Sobolev-type inequalities for a Coulomb-plus-linear potential in three dimensions

(a) A particle in three dimensions has H = −∇² + V with V = r − 2/r (ħ²/2m = 1). E₀ is its lowest energy with angular momentum ℓ = 1. Bound E₀ from below by integrals over the classically allowed region.
(b) As in (a), with ℓ = 3.

Bounds are rounded outwards (lower ones down, upper ones up), and integrals are rounded up. Gaps and percentages come from the rounded numbers as printed.

(a) Writing ψ = rYf(r), with Y a spherical harmonic, makes f a radial function in 5 dimensions, with ∇²f = f″ + 4f′/r and weight r⁴.

On the line, a well −v binds with energy at most κ², where κ^(2p − 1) = Cₚ∫vᵖ, C₁ = 1/2, C₂ = 3/16 and C₃ = 5/36 (Keller's sharp form of Sobolev's inequality). In the variable ln r, H ≥ μ says that the well r²(μ − V) binds with κ ≤ 3/2. V increases, so for μ = V(R) it is enough that Cₚ∫r^(2p − 1)(μ − V)ᵖ dr over (0, R) is at most (3/2)^(2p − 1).

With r = Rs, μ − V = a(1 − s) + b(1/s − 1), where a = R and b = 2/R. Let Iₚ = ∫r^(2p − 1)(μ − V)ᵖ over (0, R).

I₁ = R²(a/6 + b/2) = R³/6 + R. At R = 1.8, with each term rounded up, that is at most 0.972 + 1.8 = 2.772, within the allowed 3, so E₀ ≥ 1.8 − 2/1.8 = 31/45 > 0.688.

I₂ = R⁴(a²/60 + ab/15 + b²/12) = R⁶/60 + 2R⁴/15 + R²/3. At R = 2.75, with each term rounded up, that is at most 7.21 + 7.63 + 2.53 = 17.37, within the allowed 18, so E₀ ≥ 2.75 − 2/2.75 = 89/44 > 2.022.

I₃ = R⁶(a³/504 + 3a²b/280 + 3ab²/140 + b³/60) = R⁹/504 + 3R⁷/140 + 3R⁵/35 + 2R³/15. At R = 2.7, with each term rounded up, that is at most 15.14 + 22.42 + 12.3 + 2.63 = 52.49, within the allowed 2187/40, so E₀ ≥ 2.7 − 2/2.7 = 529/270 > 1.959.

Upper bound. The mean energy of any trial state is at least E₀. The state f = e^(−a²r²/2) has ⟨rⁿ⁺²⟩/⟨rⁿ⟩ = (n + 5)/(2a²) and ⟨r⟩ = 8/(3√π·a), and kinetic energy 5a²/2. So ⟨H⟩ = 5a²/2 + 8/(3√π·a) − 8a/(3√π), which has a minimum near a = 0.787, and a = 3/4 gives E₀ ≤ 45/32 + 32/(9√π) − 2/√π = 45/32 + 14/(9√π) < 2.284.

A more flexible state does better. Take f = (1 + 4r)φ with φ = e^(−7r/4), so that f′/φ = 9/4 − 7r. Averaging over the normalized φ², ⟨rⁿ⁺¹⟩/⟨rⁿ⟩ = 2(n + 5)/7, so ⟨1/r⟩ = 7/8, ⟨r⟩ = 10/7, ⟨r²⟩ = 120/49 and ⟨r³⟩ = 240/49. Then
  norm = ⟨16r² + 8r + 1⟩ = 1920/49 + 80/7 + 1 = 2529/49
  kinetic = ⟨49r² − 63r/2 + 81/16⟩ = 120 − 45 + 81/16 = 1281/16
  potential = ⟨16r³ + 8r² − 31r − 16 − 2/r⟩ = 3840/49 + 960/49 − 310/7 − 16 − 7/4 = 7041/196
and E₀ ≤ (1281/16 + 7041/196)/(2529/49) = 30311/13488 < 2.248.

So 2.022 ≤ E₀ ≤ 2.248, a gap of 14% of the kinetic energy (1.57). Numerically (uncertified) E₀ ≈ 2.2382. On the same scale the lower bounds 0.688, 2.022 and 1.959 miss it by 99%, 14% and 18%, and the upper bounds 2.284 and 2.248 by 2.9% and 0.62%.

(b) Writing ψ = r³Yf(r), with Y a spherical harmonic, makes f a radial function in 9 dimensions, with ∇²f = f″ + 8f′/r and weight r⁸.

In the variable ln r, H ≥ μ says that the well r²(μ − V) binds with κ ≤ 7/2. V increases, so for μ = V(R) it is enough that Cₚ∫r^(2p − 1)(μ − V)ᵖ dr over (0, R) is at most (7/2)^(2p − 1).

With r = Rs, μ − V = a(1 − s) + b(1/s − 1), where a = R and b = 2/R.

I₁ = R²(a/6 + b/2) = R³/6 + R. At R = 2.9, with each term rounded up, that is at most 4.065 + 2.9 = 6.965, within the allowed 7, so E₀ ≥ 2.9 − 2/2.9 = 641/290 > 2.210.

I₂ = R⁴(a²/60 + ab/15 + b²/12) = R⁶/60 + 2R⁴/15 + R²/3. At R = 4.6, with each term rounded up, that is at most 158 + 59.7 + 7.1 = 224.8, within the allowed 686/3, so E₀ ≥ 4.6 − 2/4.6 = 479/115 > 4.165.

I₃ = R⁶(a³/504 + 3a²b/280 + 3ab²/140 + b³/60) = R⁹/504 + 3R⁷/140 + 3R⁵/35 + 2R³/15. At R = 4.74, with each term rounded up, that is at most 2397 + 1152 + 206 + 15 = 3770, within the allowed 151263/40, so E₀ ≥ 4.74 − 2/4.74 = 51169/11850 > 4.318.

Upper bound. The state f = e^(−a²r²/2) has ⟨rⁿ⁺²⟩/⟨rⁿ⟩ = (n + 9)/(2a²) and ⟨r⟩ = 128/(35√π·a), and kinetic energy 9a²/2. So ⟨H⟩ = 9a²/2 + 128/(35√π·a) − 64a/(35√π), which has a minimum near a = 0.653, and a = 2/3 gives E₀ ≤ 2 + 192/(35√π) − 128/(105√π) = 2 + 64/(15√π) < 4.408.

A more flexible state does better. Take f = (1 − r/8)φ with φ = r² e^(−11r/6), so that f′/φ = 11r/48 − 53/24 + 2/r. Averaging over the normalized φ², ⟨rⁿ⁺¹⟩/⟨rⁿ⟩ = 3(n + 13)/11, so ⟨1/r²⟩ = 11/108, ⟨1/r⟩ = 11/36, ⟨r⟩ = 39/11, ⟨r²⟩ = 1638/121 and ⟨r³⟩ = 73710/1331. Then
  norm = ⟨r²/64 − r/4 + 1⟩ = 819/3872 − 39/44 + 1 = 1259/3872
  kinetic = ⟨121r²/2304 − 583r/576 + 3337/576 − 53/(6r) + 4/r²⟩ = 91/128 − 689/192 + 3337/576 − 583/216 + 11/27 = 719/1152
  potential = ⟨r³/64 − r²/4 + 31r/32 + 1/2 − 2/r⟩ = 36855/42592 − 819/242 + 1209/352 + 1/2 − 11/18 = 38551/47916
and E₀ ≤ (719/1152 + 38551/47916)/(1259/3872) < 4.394.

So 4.318 ≤ E₀ ≤ 4.394, a gap of 4.0% of the kinetic energy (1.92). Numerically (uncertified) E₀ ≈ 4.3911. On the same scale the lower bounds 2.210, 4.165 and 4.318 miss it by 114%, 12% and 3.8%, and the upper bounds 4.408 and 4.394 by 0.88% and 0.15%.